Bose–Hubbard model on the triangular lattice at filling 1

Each site of the infinite triangular lattice holds any number of bosons, n = b†b. A site has 6 neighbours.
H = −Σ_⟨ij⟩ K_ij + Σ u_i, with K_ij = b_i†b_j + h.c. and u = 15n(n − 1).
Bound e, the lowest energy per site at mean density ⟨n⟩ = 1.

Bounds and percentage ranges are rounded outwards (lower ends down, upper ends up). Gaps and other percentages come from the printed numbers.

Anderson's bound writes H as a sum of overlapping cluster Hamiltonians h, each at least its lowest level. A chemical potential handles the density: replacing u by v = u − 2n shifts e by −2. Each h conserves N = Σ n, so small N can be diagonalized (levels at or near the minimum are rounded down, to certified floors). For the tail of large N, h is bounded by a sum of one-site floors, since ±K_ij ≤ n_i + n_j.
A bond has h = −K₁₂ + (1/6)(v₁ + v₂). On |1, 1⟩, |2, 0⟩ (symmetrized) it is [−2/3, −2; −2, 13/3]. For N = 0…2 the lowest levels are 0, −1.333, −1.3683. For whole n the floor is 2.5n² − (23/6)n ≥ 3n − 13/3 on each end, so h ≥ 3N − 26/3, which is at least 0.3333 from N = 3 on. So e ≥ 2 + 3 × (−1.3683) ≥ −2.105.

For the star of bonds around a site, let h be 0.69u − 8.53n at the centre, plus the mean of 0.31u − 1.47n − 3K over its 6 neighbours. For N = 0…10 the lowest levels are 0, −8.707, −9.337, −9.858, −10.272, −10.574, −10.747, −10.7495, −10.106, −9.232, −8.17, and none is below −6.927 from there to N = 13. For whole n the floor is 10.35n² − 21.88n ≥ 2n − 13.53 on the centre and 0.775n² − 1.52n ≥ 2n − 3.94 on each of 6 tips, so h ≥ 2N − 37.17, which is at least −9.17 from N = 14 on. The stars add up to H with u replaced by u − 10n, so e ≥ 10 − 10.7495 ≥ −0.750.

Trial states bound e from above. The best Gutzwiller product of one-site states that was found has probabilities P(0), P(1), … ≈ 0.041, 0.919, 0.040, <0.001, … with |⟨b⟩| = 0.47. From its unrounded amplitudes, on-site energy 1.2222 and hopping −1.323 give e ≤ −0.100. Products of clusters of 2 sites, holding 1/6 of the bonds, give −0.143. Those of 3 sites, holding 1/3 of the bonds, give −0.197. Those of 4 sites, holding 5/12 of the bonds, give −0.226. A pair gas starts from n = 1 everywhere, with energy 0. Exciting a bond to (|2, 0⟩ + |0, 2⟩)/√2 costs Δ = 30, with matrix element τ = 2. Let ψ be the square root of a distribution that excites disjoint bonds with weight y² each, y = 0.064. As ψ ≥ 0 and no off-diagonal element of H is positive, other hops can be dropped, and a bond that is excited with probability w adds at most w(Δ − 2τ/y). The monomer–dimer recursion gives w ≥ 0.003920. With 3 bonds per site that adds at most −0.382, so e ≤ −0.382.

In the table, a cluster's bonds first have equal weights within a class, each with its share of its ends. Then each u, n and bond gets its own weight. The chemical potential is optimized for every entry. Sectors up to the listed N are certified one by one, on symmetric states, which hold the lowest level by Perron–Frobenius. A double star is a bond and every bond that touches it. A star's rim is the bonds among its tips. An asterisk means that the tail's floor is reached, so a higher N could do better. Gaps from the reweighted bounds to −0.382 are relative to T = 0.735, the size of the retained hopping energy in the pair gas.
clusters | sites | N ≤ | states in the largest sector | e ≥ (equal) | e ≥ (reweighted) | gap | seconds
bonds | 2 | 24 | 13 | −2.105 | −2.105 | 234% | 0.06
triangles | 3 | 6 | 7 | −1.453 | −1.453 | 146% | 0.02
two triangles on one bond | 4 | 8 | 55 | −1.194 | −1.148 | 104% | 0.08
stars | 7 | 13 | 298 | −0.835 | −0.750 | 50% | 0.2
stars with their rims | 7 | 13 | 2481 | −0.888 | −0.750 | 50% | 0.6
double stars | 10 | 17 | 74047 | −0.768* | −0.688* | 42% | 34

For the double stars, leaving the weights of n, of u or of the bonds unoptimized gives −0.754, −0.763 or −0.705. With all weights free, also making equivalent sites agree on every P(n) up to n = 4 gives −0.687. Thus −0.687 ≤ e ≤ −0.382, and the Gutzwiller bound is too high by 38% to 80% of T.

With the hopping scaled by s, using reweighted stars with their rims:
s | e ≥ | Gutzwiller e ≤ | its largest |⟨b⟩|
1/4 | −0.029 | 0.000 | 0
1/2 | −0.134 | 0.000 | 0
3/4 | −0.355 | 0.000 | 0
5/4 | −1.359 | −0.620 | 0.67
3/2 | −2.173 | −1.401 | 0.76
2 | −4.218 | −3.381 | 0.85
As e is concave in s, the true hopping energy at s = 1 is at least (−2.173 + 0.382)/0.5 = −3.582 and at most (−0.382 + 0.134)/0.5 = −0.496.